Order of two Bloch levels at P in a body-centred cubic lattice with space group Im3̄m

A particle in the infinite continuum has H = −∇² + V, with

V = −0.3 C₁ + 0.8 C₂
C₁ = cos(x + y) + cos(x − y) + cyclic
C₂ = cos 2x cos 2y cos 2z

Lengths are in units of a/2π and energies of (2πħ/a)²/2m, for a cube of side a. Reciprocal vectors G = (h, j, l) have integer entries with h + j + l even, and |G|² = h² + j² + l².

At Bloch vectors ±k, with k = (1/2, 1/2, 1/2), sector A is even under (x, y, z) → (−x, y, z), (−y, −x, z) and (x, −z, −y). Sector B is even under (−y, −x, z) and (x, y, −z), and odd under (−x, y, z). Bound their lowest levels, E_A and E_B, and Δ = E_B − E_A. “+ cyclic” adds the two images, under x → y → z → x, of all the terms before it in its sum.

Bounds are rounded outwards (lower ones down, upper ones up), and each term in a sum's upper bound is rounded up. Percentages and bounds on Δ come from the printed numbers.

Term by term V ≥ −(0.3×6 + 0.8×1) = −2.6, and subdividing the cell proves V ≥ v = −1.63.

Sector A has symmetrized waves of kinetic energy 0.75, 2.75, 4.75, …, of which seven are needed.

function | kinetic energy t | mean square
f₁ = cos(x/2) cos(y/2) cos(z/2) | 0.75 | 1/8
f₂ = cos(3x/2) cos(y/2) cos(z/2) + cyclic | 2.75 | 3/8
f₃ = cos(3x/2) cos(3y/2) cos(z/2) + cyclic | 4.75 | 3/8
f₄ = cos(3x/2) cos(3y/2) cos(3z/2) | 6.75 | 1/8
f₅ = cos(5x/2) cos(3y/2) cos(3z/2) + cyclic | 10.75 | 3/8
f₆ = cos(5x/2) cos(5y/2) cos(3z/2) + cyclic | 14.75 | 3/8
f₇ = cos(5x/2) cos(5y/2) cos(5z/2) | 18.75 | 1/8

C₁f₁ = (3/2) f₁ + f₂ + (1/2) f₃
C₂f₁ = (1/8) f₄ + (1/8) f₅ + (1/8) f₆ + (1/8) f₇
Vf₁ = −0.45 f₁ − 0.3 f₂ − 0.15 f₃ + 0.1 f₄ + 0.1 f₅ + 0.1 f₆ + 0.1 f₇

So f₁ has energy θ = 0.75 − 0.45 = 0.3, and squared couplings (after normalization) w₂ = 0.3²×3 = 0.27, w₃ = 0.15²×3 = 0.0675, w₄ = 0.1² = 0.01, w₅ = 0.1²×3 = 0.03, w₆ = 0.1²×3 = 0.03 and w₇ = 0.1² = 0.01. Orthogonal to f₁, H ≥ t + v ≥ 2.75 − 1.63 = 1.12. By the Schur complement, any E below 1.12 with Σ w/(t + v − E) ≤ θ − E is a lower bound. At E = 0.02 the sum is 0.27/1.1 + 0.0675/3.1 + 0.01/5.1 + 0.03/9.1 + 0.03/13.1 + 0.01/17.1 ≤ 0.246 + 0.022 + 0.002 + 0.004 + 0.003 + 0.001 = 0.278, and θ − E = 0.28, so E_A ≥ 0.02. Temple's inequality, with variance Σw = 0.4175 and the second level at least 1.12, gives 0.3 − 0.4175/0.82 ≥ −0.21. V averages −0.45 in f₂, so f₁ + u f₂ has energy (0.3 − 1.8 u + 6.9 u²)/(1 + 3 u²), and u = 0.14 gives E_A ≤ 0.18.

Sector B starts at t = 0.75, 2.75, 2.75, …, of which ten are needed.

function | t | mean square
g₁ = sin(x/2) sin(y/2) cos(z/2) | 0.75 | 1/8
g₂ = sin(x/2) sin(y/2) cos(3z/2) | 2.75 | 1/8
g₃ = sin(3x/2) sin(3y/2) cos(z/2) | 4.75 | 1/8
g₄ = sin(3x/2) sin(y/2) cos(3z/2) + sin(x/2) sin(3y/2) cos(3z/2) | 4.75 | 1/4
g₅ = sin(3x/2) sin(3y/2) cos(3z/2) | 6.75 | 1/8
g₆ = sin(5x/2) sin(3y/2) cos(3z/2) + sin(3x/2) sin(5y/2) cos(3z/2) | 10.75 | 1/4
g₇ = sin(3x/2) sin(3y/2) cos(5z/2) | 10.75 | 1/8
g₈ = sin(5x/2) sin(5y/2) cos(3z/2) | 14.75 | 1/8
g₉ = sin(5x/2) sin(3y/2) cos(5z/2) + sin(3x/2) sin(5y/2) cos(5z/2) | 14.75 | 1/4
g₁₀ = sin(5x/2) sin(5y/2) cos(5z/2) | 18.75 | 1/8

C₁g₁ = −(1/2) g₁ − g₂ + (1/2) g₃ + (1/2) g₄
C₂g₁ = (1/8) g₅ − (1/8) g₆ + (1/8) g₇ + (1/8) g₈ − (1/8) g₉ + (1/8) g₁₀
Vg₁ = 0.15 g₁ + 0.3 g₂ − 0.15 g₃ − 0.15 g₄ + 0.1 g₅ − 0.1 g₆ + 0.1 g₇ + 0.1 g₈ − 0.1 g₉ + 0.1 g₁₀

Here θ = 0.75 + 0.15 = 0.9, and w₂ = 0.3² = 0.09, w₃ = 0.15² = 0.0225, w₄ = 0.15²×2 = 0.045, w₅ = 0.1² = 0.01, w₆ = 0.1²×2 = 0.02, w₇ = 0.1² = 0.01, w₈ = 0.1² = 0.01, w₉ = 0.1²×2 = 0.02 and w₁₀ = 0.1² = 0.01. E must stay below 2.75 − 1.63 = 1.12. At E = 0.66 the sum is 0.09/0.46 + 0.0675/2.46 + 0.01/4.46 + 0.03/8.46 + 0.03/12.46 + 0.01/16.46 ≤ 0.196 + 0.028 + 0.003 + 0.004 + 0.003 + 0.001 = 0.235, and θ − E = 0.24, so E_B ≥ 0.66. Temple's inequality, with variance Σw = 0.2375, gives 0.9 − 0.2375/0.22 ≥ −0.18. V averages −0.15 in g₂, so g₁ + u g₂ has energy (0.9 + 0.6 u + 2.6 u²)/(1 + u²), and u = −0.17 gives E_B ≤ 0.85.

So far 0.48 ≤ Δ ≤ 0.83, which already puts A lower. Now let P project on a sector's n functions of least kinetic energy, listed above or not. Ritz's upper bound ignores the rest. Schur's lower bound keeps the couplings to them, but lowers V to −1.63 among them. Aronszajn's lowers W = V + 1.63 ≥ 0 to WP(PWP)⁻¹PW, and also bounds the second level, which Temple's inequality needs.

sector | n | Ritz (upper) | Schur | Aronszajn | Temple | (upper − best lower)/splitting | time
A | 1 | 0.30 | 0.02 | 0.06 | −0.04 | 36% | 5 ms
A | 3 | 0.1522 | 0.1449 | 0.1450 | 0.1197 | 1.1% | 5 ms
A | 7 | 0.1487 | 0.1456 | 0.1456 | 0.1299 | 0.46% | 6 ms
A | 16 | 0.145928 | 0.145886 | 0.145887 | 0.145492 | 0.0061% | 6 ms
A | 39 | 0.14588873 | 0.14588864 | 0.14588864 | 0.14588702 | 1.3×10⁻⁵% | 10 ms
B | 1 | 0.90 | 0.66 | 0.68 | −0.18 | 33% | 4 ms
B | 3 | 0.848 | 0.797 | 0.800 | 0.728 | 7.2% | 5 ms
B | 8 | 0.8197 | 0.8121 | 0.8122 | 0.7714 | 1.1% | 5 ms
B | 22 | 0.81391 | 0.81323 | 0.81323 | 0.80685 | 0.10% | 7 ms
B | 50 | 0.8132924 | 0.8132876 | 0.8132877 | 0.8132051 | 0.00070% | 12 ms

Hence 0.66739897 ≤ Δ ≤ 0.66740376, and A is lower. Among all the levels at this k (uncertified), E_A is band 1 and E_B is shared by bands 2 to 4.

First-order perturbation theory gives Δ = 0.6. Second order gives 0.3 − 0.27/2 − 0.0675/4 − 0.01/6 − 0.03/10 − 0.03/14 − 0.01/18 ≈ 0.14076 for A, which is provably too low, by about 0.77% of |Δ|. For B it gives 0.9 − 0.09/2 − 0.0675/4 − 0.01/6 − 0.03/10 − 0.03/14 − 0.01/18 ≈ 0.83076, which is provably too high, by about 2.6% of |Δ|.

Against E_B ≈ 0.81329, at n = 8 the Ritz value, 0.81969, is 0.00640 too high and the Schur bound, 0.81218, is 0.00111 too low. The omitted part of the state has mean kinetic energy 12 and mean potential −0.003 (uncertified), where the bound assumes −1.63. Giving every omitted function the least of their kinetic energies, 8.75, makes the Schur bound 0.80764, which multiplies its error by 5.1. Using the floor −2.6 instead makes the Schur bound 0.81131, which multiplies its error by 1.8.